Ground-state bootstrap of three planar rotors with gear-like coupling

The angles φⱼ have period 2π, and nⱼ = −i ∂/∂φⱼ has no cut-off. H = n₁² + n₂² + n₃² + V, with
  V = −4 cos(φ₂ + φ₃) − 4 cos(2φ₁ + φ₂) − 4 cos(2φ₁ + φ₃) − 2 cos 3φ₂ + cos 3φ₃.
Bound the ground energy E₀ on both sides.

Bounds are rounded outwards (lower ones down, upper ones up). Gaps and growth factors come from the printed numbers.

The ground state is invariant under φ₁ → φ₁ + π and (φ₁, φ₂, φ₃) → (−φ₁, −φ₂, −φ₃). For an angle θ, write i[H, θ] = 2κm with [θ, m] = i, and V′ = i[m, V]. The stationarity of m sin tθ is the recursion 2κt⟨m cos tθ m⟩ = ⟨V′ sin tθ⟩ − ½κt³⟨cos tθ⟩. For instance, at t = 1:
  θ = 2φ₁ + φ₂: κ = 5, m = 0.4n₁ + 0.2n₂, V′ = 0.8 sin(φ₂ + φ₃) + 4 sin(2φ₁ + φ₂) + 3.2 sin(2φ₁ + φ₃) + 1.2 sin 3φ₂
    ⟨m cos θ m⟩ = 0.2 + 0.16⟨cos(φ₂ − φ₃)⟩ − 0.25⟨cos(2φ₁ + φ₂)⟩ + 0.04⟨cos(2φ₁ − φ₃)⟩ + 0.06⟨cos(2φ₁ − 2φ₂)⟩ − 0.04⟨cos(2φ₁ + 2φ₂ + φ₃)⟩ − 0.2⟨cos(4φ₁ + 2φ₂)⟩ − 0.16⟨cos(4φ₁ + φ₂ + φ₃)⟩ − 0.06⟨cos(2φ₁ + 4φ₂)⟩
  θ = 2φ₁ + φ₃: κ = 5, m = 0.4n₁ + 0.2n₃, V′ = 0.8 sin(φ₂ + φ₃) + 3.2 sin(2φ₁ + φ₂) + 4 sin(2φ₁ + φ₃) − 0.6 sin 3φ₃
    ⟨m cos θ m⟩ = 0.2 + 0.16⟨cos(φ₂ − φ₃)⟩ − 0.25⟨cos(2φ₁ + φ₃)⟩ + 0.04⟨cos(2φ₁ − φ₂)⟩ − 0.03⟨cos(2φ₁ − 2φ₃)⟩ − 0.04⟨cos(2φ₁ + φ₂ + 2φ₃)⟩ − 0.16⟨cos(4φ₁ + φ₂ + φ₃)⟩ − 0.2⟨cos(4φ₁ + 2φ₃)⟩ + 0.03⟨cos(2φ₁ + 4φ₃)⟩

For a real periodic F, H is the local energy ε = (H exp F)/exp F plus a positive form in the operators ∂ⱼ − ∂ⱼF. Take
  F = 0.48 cos(φ₂ + φ₃) + 0.36 cos(2φ₁ + φ₂) + 0.38 cos(2φ₁ + φ₃) + 0.16 cos 3φ₂ − 0.05 cos 3φ₃
  ∂₁F = −0.72 sin(2φ₁ + φ₂) − 0.76 sin(2φ₁ + φ₃)
  ∂₂F = −0.48 sin(φ₂ + φ₃) − 0.36 sin(2φ₁ + φ₂) − 0.48 sin 3φ₂
  ∂₃F = −0.48 sin(φ₂ + φ₃) − 0.38 sin(2φ₁ + φ₃) + 0.15 sin 3φ₃
  ε = −1.04185 − 3.04 cos(φ₂ + φ₃) − 0.5472 cos(φ₂ − φ₃) − 2.2 cos(2φ₁ + φ₂) − 2.1 cos(2φ₁ + φ₃) − 0.1728 cos(2φ₁ − φ₃) − 0.1824 cos(2φ₁ − φ₂) − 0.56 cos 3φ₂ − 0.2304 cos(2φ₂ − φ₃) + 0.072 cos(φ₂ − 2φ₃) + 0.55 cos 3φ₃ + 0.057 cos(2φ₁ − 2φ₃) − 0.1728 cos(2φ₁ − 2φ₂) + 0.2304 cos(2φ₂ + 2φ₃) + 0.1728 cos(2φ₁ + 2φ₂ + φ₃) + 0.1824 cos(2φ₁ + φ₂ + 2φ₃) + 0.2304 cos(4φ₂ + φ₃) − 0.072 cos(φ₂ + 4φ₃) + 0.324 cos(4φ₁ + 2φ₂) + 0.5472 cos(4φ₁ + φ₂ + φ₃) + 0.361 cos(4φ₁ + 2φ₃) + 0.1728 cos(2φ₁ + 4φ₂) − 0.057 cos(2φ₁ + 4φ₃) + 0.1152 cos 6φ₂ + 0.01125 cos 6φ₃
A sum of squares proves ε ≥ −7.8, so E₀ ≥ −7.8.

At level L, an operator O combines products of up to L of V's exponentials, and of up to L − 1 with one nⱼ. Every state has ⟨O†O⟩ ≥ 0, and the ground state is stationary and has ⟨O†[H, O]⟩ ≥ 0 too. The least and greatest ⟨H⟩ that they allow bound E₀, by exactly checked semidefinite duals. The gap is from the lower bound to the best trial energy, relative to the energy gained from V, −E₀ ≈ 5.57.

L | operators | lower, from ⟨O†O⟩ alone | lower | upper | gap | seconds
1 | 14 | −7.52 | −7.02 | none | 0.26 | 0.1
2 | 94 | −5.71 | −5.640 | 1.20 | 0.013 | 80

Trial states give E₀ ≤ −5.24 (a product state) and E₀ ≤ −5.569 (all |nⱼ| ≤ 9). With constraints left out at level 2:

restriction | lower | distance from the best trial energy grows by
no product of two exponentials | −6.05 | ×6.8
no new operator uses 2φ₁ + φ₂ | −5.82 | ×3.5
no new operator uses 3φ₃ | −5.69 | ×1.7

The constraints bound other means too. The last two columns are uncertified.

mean of | certified at level 2, with ⟨H⟩ ≤ the trial energy | an optimum of ⟨O†O⟩ ≥ 0 at level 1 | product state
cos(2φ₁ + φ₂) | [0.608, 0.675] | 0.68 | 0.65
cos(2φ₁ + φ₃) | [0.602, 0.667] | 0.68 | 0.60

Second-order perturbation theory gives −7.48, which is provably too low. The harmonic approximation min V + ½Σω, with min V ≈ −13.211 and ω ≈ 3.20, 6.32, 8.76, gives −4.071, which is provably too high.